Anticommutation bounds for the Kitaev–Γ model on an 11-site fragment of the honeycomb lattice

With Pauli matrices X, Y, Z on 11 sites, H is the sum of
−2XᵢXⱼ + YᵢZⱼ + ZᵢYⱼ on i–j = 3–5, 6–7, 8–9
−2YᵢYⱼ + XᵢZⱼ + ZᵢXⱼ on i–j = 1–2, 3–4, 5–8, 6–9, 10–11
−2ZᵢZⱼ + XᵢYⱼ + YᵢXⱼ on i–j = 2–3, 4–6, 8–10
Bound its lowest eigenvalue E₀.

Bounds, including those on the stars' eigenvalues, are rounded outwards (lower ones down, upper ones up). Percentages come from the printed bounds.

The 33 terms alone give E₀ ≥ −11×2 − 22×1 = −44. If strings P anticommute in pairs, (Σ cP)² = Σ c². Split H into such groups, and add up their minima:
  −2X₃X₅ − 2Y₃Y₄ − 2Z₂Z₃ ≥ −√12
  Y₃Z₅ + Z₃X₄ + Y₂X₃ ≥ −√3
  Z₃Y₅ + X₃Z₄ ≥ −√2
  −2X₆X₇ − 2Y₆Y₉ − 2Z₄Z₆ ≥ −√12
  Y₆Z₇ + Z₆X₉ + Y₄X₆ ≥ −√3
  Z₆Y₇ + X₆Z₉ + X₄Y₆ ≥ −√3
  −2X₈X₉ − 2Y₅Y₈ − 2Z₈Z₁₀ ≥ −√12
  Y₈Z₉ + X₅Z₈ + X₈Y₁₀ ≥ −√3
  Z₈Y₉ + Z₅X₈ ≥ −√2
  −2Y₁Y₂ + X₂Y₃ ≥ −√5
  −2Y₁₀Y₁₁ + Y₈X₁₀ ≥ −√5
  the 4 terms left, one by one, ≥ −4
So E₀ ≥ −3×√12 − 4×√3 − 2×√2 − 2×√5 − 4×1 ≥ −28.622.

Halving some terms between two groups does better:
  −2X₃X₅ − 2Y₃Y₄ − Z₂Z₃ ≥ −3
  Y₃Z₅ + Z₃X₄ + 0.5Y₂X₃ ≥ −1.5
  Z₃Y₅ + X₃Z₄ + 0.5X₂Y₃ ≥ −1.5
  −2X₆X₇ − 2Y₆Y₉ − 2Z₄Z₆ ≥ −√12
  Y₆Z₇ + Z₆X₉ + Y₄X₆ ≥ −√3
  Z₆Y₇ + X₆Z₉ + X₄Y₆ ≥ −√3
  −2X₈X₉ − 2Y₅Y₈ − Z₈Z₁₀ ≥ −3
  Y₈Z₉ + X₅Z₈ + 0.5X₈Y₁₀ ≥ −1.5
  Z₈Y₉ + Z₅X₈ + 0.5Y₈X₁₀ ≥ −1.5
  −2Y₁Y₂ − Z₂Z₃ ≥ −√5
  X₁Z₂ + 0.5X₂Y₃ ≥ −√1.25
  Z₁X₂ + 0.5Y₂X₃ ≥ −√1.25
  −2Y₁₀Y₁₁ − Z₈Z₁₀ ≥ −√5
  X₁₀Z₁₁ + 0.5X₈Y₁₀ ≥ −√1.25
  Z₁₀X₁₁ + 0.5Y₈X₁₀ ≥ −√1.25
So E₀ ≥ −2×3 − 4×1.5 − √12 − 2×√3 − 2×√5 − 4×√1.25 ≥ −27.873.

Or split H into stars, each with half of each of one site's bonds. Their lowest eigenvalues are at least −2 for {1,7,11}, −2.68 for {2,4,5,9,10} and −3.346 for {3,6,8}, so E₀ ≥ −29.438.

From above, take a stabilizer state with X₆X₇ = Y₁Y₂ = Y₃Y₄ = Y₅Y₈ = Y₁₀Y₁₁ = +1 and Y₆Z₇ = X₁Z₂ = X₃Z₄ = X₅Z₈ = X₁₀Z₁₁ = −1. Then Z₆Y₇ = X₆X₇·Y₆Z₇ = −1, Z₁X₂ = Y₁Y₂·X₁Z₂ = −1, Z₃X₄ = Y₃Y₄·X₃Z₄ = −1, Z₅X₈ = Y₅Y₈·X₅Z₈ = −1 and Z₁₀X₁₁ = Y₁₀Y₁₁·X₁₀Z₁₁ = −1. The other 18 terms average 0, as each anticommutes with one of these (X₃X₅ with Y₃Y₄, Y₃Z₅ with X₃Z₄, Z₃Y₅ with Y₃Y₄, X₈X₉ with Y₅Y₈, Y₈Z₉ with X₅Z₈, Z₈Y₉ with Y₅Y₈, Y₆Y₉ with X₆X₇, X₆Z₉ with Y₆Z₇, …). So E₀ ≤ −5×2 − 10×1 = −20.

A Lanczos vector on 2048 states certifies E₀ ≤ −25.20166. Relative to that upper bound, the groups are 11% off, the stars 17% and the stabilizer state 21%. A moment bound minimizes ⟨H⟩ requiring only ⟨O†O⟩ ≥ 0, for O in the span of 1 and:
  the 33 single Paulis (495 moments after symmetry, 0.1 s): E₀ ≥ −43.070, 71% off
  the 33 terms, knowing only which anticommute (Lovász): E₀ ≥ −27.834, 10% off
  the terms, with their true products (444 moments, 0.1 s): E₀ ≥ −27.474, 9.0% off
  + all strings on a site or bond (3816 moments, 14 s): E₀ ≥ −26.145, 3.7% off

Uncertified means of each type of term:
term | Lovász | last relaxation | a ground state
XX | 0.628 | 0.630 | 0.628
YZ | −0.628 | −0.605 | −0.597
ZY | −0.628 | −0.603 | −0.601
YY | 0.746 | 0.692 | 0.682
XZ | −0.746 | −0.683 | −0.671
ZX | −0.746 | −0.675 | −0.663
ZZ | 0.448 | 0.444 | 0.389
XY | −0.448 | −0.391 | −0.329
YX | −0.448 | −0.399 | −0.342